The mixture A₅B₄C₄ in a one-dimensional trap, with Gaussian forces

Five bosons A of mass 3, four bosons B of mass 4 and four bosons C of mass 1 move in ℝ, each with p²/2m + ½mx² (ħ = ω = 1). A pair at distance r has V = −exp(−r²) for AA, V = −0.5 exp(−r²) for AB, V = −2 exp(−r²) for AC, V = exp(−r²) for BB, V = −exp(−r²) for BC and V = 0.5 exp(−r²) for CC. E is the ground-state energy.

Bounds, including those on the pairs' levels, are rounded outwards (lower ones down, upper ones up). The gap and percentages come from the printed numbers.

The total mass is 15 + 16 + 4 = 35. Post's identity makes H − 1/2 a sum of pair terms ½wp² + ½kr² + V, with k = mm′/35 and w = (m + m′)²/(35mm′). Bazley's projection certifies their levels.
pair | number | k | w | √(wk) | first order | level ≥
AA | 10 | 9/35 | 4/35 | 0.1714 | 0.0857 − 0.7746 | −0.7647
AB | 20 | 12/35 | 7/60 | 0.2000 | 0.1000 − 0.3974 | −0.3173
AC | 20 | 3/35 | 16/105 | 0.11429 | 0.0571 − 1.3093 | −1.6336
BB | 6 | 16/35 | 4/35 | 0.2286 | 0.1143 + 0.8165 | 0.7375
BC | 16 | 4/35 | 5/28 | 0.14286 | 0.0714 − 0.6667 | −0.7241
CC | 6 | 1/35 | 4/35 | 0.05714 | 0.0286 + 0.2887 | 0.1343
So E ≥ 0.5 − 10 × 0.7647 − 20 × 0.3173 − 20 × 1.6336 + 6 × 0.7375 − 16 × 0.7241 + 6 × 0.1343 = −52.5198.

The internal kinetic energy of A₅, B₄ and C₄ can be reshared, since any normalized mix of pᵢ − P/N, pⱼ − P′/N′ and two species' relative momentum is conjugate to r, with P and P′ their total momenta. A share s from N bosons of total mass M gives like pairs w = 4s/M, and n unlike pairs √w = Σ√(s(N − 1)²/Mn) + √((M + M′)²/35MM′n). A gives 0.363 (was 3/7) to AA, 0.178 (was 16/35) to AB and 0.459 (was 4/35) to AC; B gives 0.368 (was 3/7) to AB, 0.248 (was 16/35) to BB and 0.384 (was 4/35) to BC; C gives 0.688 (was 3/7) to AC, 0.278 (was 16/35) to BC and 0.034 (was 4/35) to CC (0.90 s to optimize).
pair | w, rounded down | √(wk) | first order | level ≥
AA | 0.363 × 4/15 ≥ 0.096800 | 0.1578 | 0.0789 − 0.7872 | −0.7821
AB | [√(0.178 × 4/75) + √(0.368 × 9/320) + √(961/168000)]² ≥ 0.075515 | 0.1609 | 0.0805 − 0.4125 | −0.3508
AC | [√(0.459 × 4/75) + √(0.688 × 9/80) + √(361/42000)]² ≥ 0.27812 | 0.1544 | 0.0772 − 1.1949 | −1.5181
BB | 0.248 × 1/4 ≥ 0.062000 | 0.1684 | 0.0842 + 0.8549 | 0.7002
BC | [√(0.384 × 9/256) + √(0.278 × 9/64) + √(5/448)]² ≥ 0.17602 | 0.1418 | 0.0709 − 0.6680 | −0.7259
CC | 0.034 × 1 ≥ 0.034000 | 0.03117 | 0.0156 + 0.3458 | 0.1043
Now E ≥ 0.5 − 10 × 0.7821 − 20 × 0.3508 − 20 × 1.5181 + 6 × 0.7002 − 16 × 0.7259 + 6 × 0.1043 = −51.4864.

From above take exp(−½Σar²), with a = 0.74 for AA, 0.65 for AB, 0.51 for AC, 0.17 for BB, 0.36 for BC and 0.0065 for CC. A pair has ⟨r²⟩ = (1/2)R and ⟨exp(−r²)⟩ = (1 + R)^(−1/2), where R is its resistance in a network of conductances a. Modes within A have stiffness 5 × 0.74 + 4 × 0.65 + 4 × 0.51 = 8.34, within B have stiffness 5 × 0.65 + 4 × 0.17 + 4 × 0.36 = 5.37 and within C have stiffness 5 × 0.51 + 4 × 0.36 + 4 × 0.0065 = 4.016. Energies are rounded up.
pair | R | (1/4)a(1/m + 1/m′) | (1/4)kR | ⟨V⟩ | all such pairs
AA | 2/8.34 ≈ 0.2398 | 0.1234 | 0.0155 | −0.8980 | −7.5910
AB | (4/5)/8.34 + (3/4)/5.37 + 1/16.68 ≈ 0.2955 | 0.0948 | 0.0254 | −0.4392 | −6.3800
AC | (4/5)/8.34 + (3/4)/4.016 + 1/14.19 ≈ 0.3531 | 0.1700 | 0.0076 | −1.7193 | −30.8340
BB | 2/5.37 ≈ 0.37244 | 0.0213 | 0.0426 | 0.8536 | 5.5050
BC | (3/4)/5.37 + (3/4)/4.016 + 1/11.476 ≈ 0.4136 | 0.1125 | 0.0119 | −0.8410 | −11.4656
CC | 2/4.016 ≈ 0.4980 | 0.0033 | 0.0036 | 0.4086 | 2.4930
With the centre of mass, E ≤ −47.7726.

So −51.4864 ≤ E ≤ −47.7726. The gap 3.7138 is 5.1% of the trial state's Σ|⟨V⟩| = 73.2, and resharing closed 22% of Post's. Gaussians of the unrounded widths overshoot the reshared levels by totals of 0.0051 for AA, 0.0176 for AB, 0.0658 for AC, 1.4257 for BB, 0.0513 for BC and 1.9498 for CC, leaving 0.1985 for the trial state's extra kinetic energy and rounding. Attraction wins, as E is below the free 6.5. Without the trap this state has internal energy −49.555 or less, so some of the atoms bind by themselves.

Changing only AB gives:
V for AB | A's share to AB | Post | reshared | upper
0.5 exp(−r²) | 0.047 | −37.154 | −35.374 | −30.728
−0.25 exp(−r²) | 0.125 | −48.266 | −47.072 | −43.415
−exp(−r²) | 0.27 | −61.310 | −60.436 | −56.643